Temple and Lehmann bounds for a linear potential with an exponential centre in the s wave

In the continuum in three dimensions, H = −∇² + V(r) (ħ = 1, mass ½), with V(r) = r − 10e^(−3r). Bound the lowest level E with ℓ = 0, using N-term polynomials in r times r e^(−1.25r) or in r² times r e^(−0.4r²) as reduced radial functions. Errors are relative to the kinetic energy.

Bounds are rounded outwards (lower ones down, upper ones up), and Temple's parameter ρ is rounded down. Errors and the gap come from the printed numbers.

Temple's bound, E ≥ ⟨H⟩ − σ²/(ρ − ⟨H⟩) with σ² = ⟨H²⟩ − ⟨H⟩², follows from (H − E)(H − ρ) ≥ 0. It needs a ρ above ⟨H⟩ and no higher than the rest of this sector's spectrum. Interval arithmetic shows V ≥ 4.018 − 4.09/r. That Coulomb potential, a constant plus −b/r with b = 4.09, adds −b²/(2n + 2)² to that constant for n nodes. It therefore has its second level at 4.018 − (4.09/4)² ≈ 2.972, so take ρ = 2.9. For reference, node counting gives 1.756977 < E < 1.756978, with a kinetic energy near 1.32. The tables give the N-term Ritz upper bound, that state's variance and Temple bound, and Lehmann's lower bound. Brackets give errors from the middle of the node count's interval.

For u = r e^(−1.25r), Hu/u = 2.5/r − 1.5625 + r − 10e^(−3r). ⟨1/r⟩ = 5/4 = 1.25, ⟨r⟩ = 6/5 = 1.2 and ⟨e^(−3r)⟩ = 125/1331 ≈ 0.0939144, so ⟨H⟩ ≈ 1.82336. The square is 6.25/r² − 7.8125/r + 7.44140625 − 3.125r + r² − 50e^(−3r)/r + 31.25e^(−3r) − 20r e^(−3r) + 100e^(−6r), so ⟨H²⟩ ≈ 19.53125 − 9.76563 + 7.44141 − 3.75000 + 1.92000 − 12.91322 + 2.93482 − 1.02452 + 2.54427 ≈ 6.9184 and σ² ≈ 3.5938. Temple subtracts 3.5938/1.0766 ≈ 3.338.
With u normalized and ru added, the matrices of 1, H and H² are S ≈ [[1, 1.2], [1.2, 1.92]], H ≈ [[1.82336, 2.03274], [2.03274, 4.46745]] and G ≈ [[6.91838, −0.167415], [−0.167415, 15.8469]]. From the unrounded entries, Ritz's equation is λ² − 6.43691λ + 8.36191 ≈ 0. Lehmann's bound, the best Temple bound in the span, is the root below ρ of det(G − ρH − λ(H − ρS)), here λ² − 24.6852λ + 35.2193 ≈ 0.
N | Ritz | its σ² | its Temple bound | Lehmann
1 | 1.824 (5.1%) | 3.59 | −1.52 (248%) | −1.52 (248%)
2 | 1.806 (3.7%) | 2.02 | −0.05 (137%) | 1.52 (18%)
3 | 1.7613 (0.33%) | 0.390 | 1.41 (26%) | 1.676 (6.1%)
4 | 1.75769 (0.054%) | 0.142 | 1.63 (9.6%) | 1.717 (3.0%)
6 | 1.75755 (0.043%) | 0.0860 | 1.682 (5.7%) | 1.742 (1.1%)
8 | 1.75708 (0.0078%) | 0.0109 | 1.7475 (0.72%) | 1.7553 (0.13%)
At N = 8 (40 ms), the Ritz state's innermost 1% of probability carries 84% of σ², and its outermost 1% carries 3%. The node count's ρ = 3.77 would take Lehmann's bound to 1.75658 (0.030%).

For u = r e^(−0.4r²), Hu/u = 2.4 + r − 0.64r² − 10e^(−3r). ⟨r⟩ = √5/√π ≈ 1.26157, ⟨r²⟩ = 15/8 = 1.875 and ⟨e^(−3r)⟩ ≈ 0.0609157, so ⟨H⟩ ≈ 1.85241. The square is 5.76 + 4.8r − 2.072r² − 1.28r³ + 0.4096r⁴ − 48e^(−3r) − 20r e^(−3r) + 12.8r²e^(−3r) + 100e^(−6r), so ⟨H²⟩ ≈ 5.760000 + 6.055518 − 3.885000 − 4.037012 + 2.400000 − 2.923953 − 0.834552 + 0.460514 + 1.191957 ≈ 4.18747 and σ² ≈ 0.75605. Temple subtracts 0.75605/1.0476 ≈ 0.7217.
Adding r²u gives S ≈ [[1, 1.875], [1.875, 5.85938]], H ≈ [[1.85241, 3.54414], [3.54414, 16.5503]] and G ≈ [[4.18747, 7.76844], [7.76844, 58.165]]. From the unrounded entries, Ritz's equation is λ² − 6.02185λ + 7.72137 ≈ 0. Lehmann's is λ² − 6.28876λ + 5.87578 ≈ 0.
N | Ritz | its σ² | its Temple bound | Lehmann
1 | 1.853 (7.3%) | 0.756 | 1.13 (47%) | 1.13 (47%)
2 | 1.852 (7.2%) | 0.7674 | 1.11 (49%) | 1.14 (47%)
3 | 1.792 (2.7%) | 0.507 | 1.33 (32%) | 1.41 (26%)
4 | 1.783 (2.0%) | 0.4503 | 1.37 (29%) | 1.43 (25%)
6 | 1.769 (0.91%) | 0.294 | 1.50 (19%) | 1.54 (16%)
8 | 1.7628 (0.44%) | 0.202 | 1.58 (13%) | 1.60 (12%)
At N = 8 (1.3 s), the Ritz state's innermost 1% of probability carries 44% of σ², and its outermost 1% carries 4%.

With ρ = 2.9, the tables give at best 1.7553 ≤ E ≤ 1.75708, a gap of 0.13%.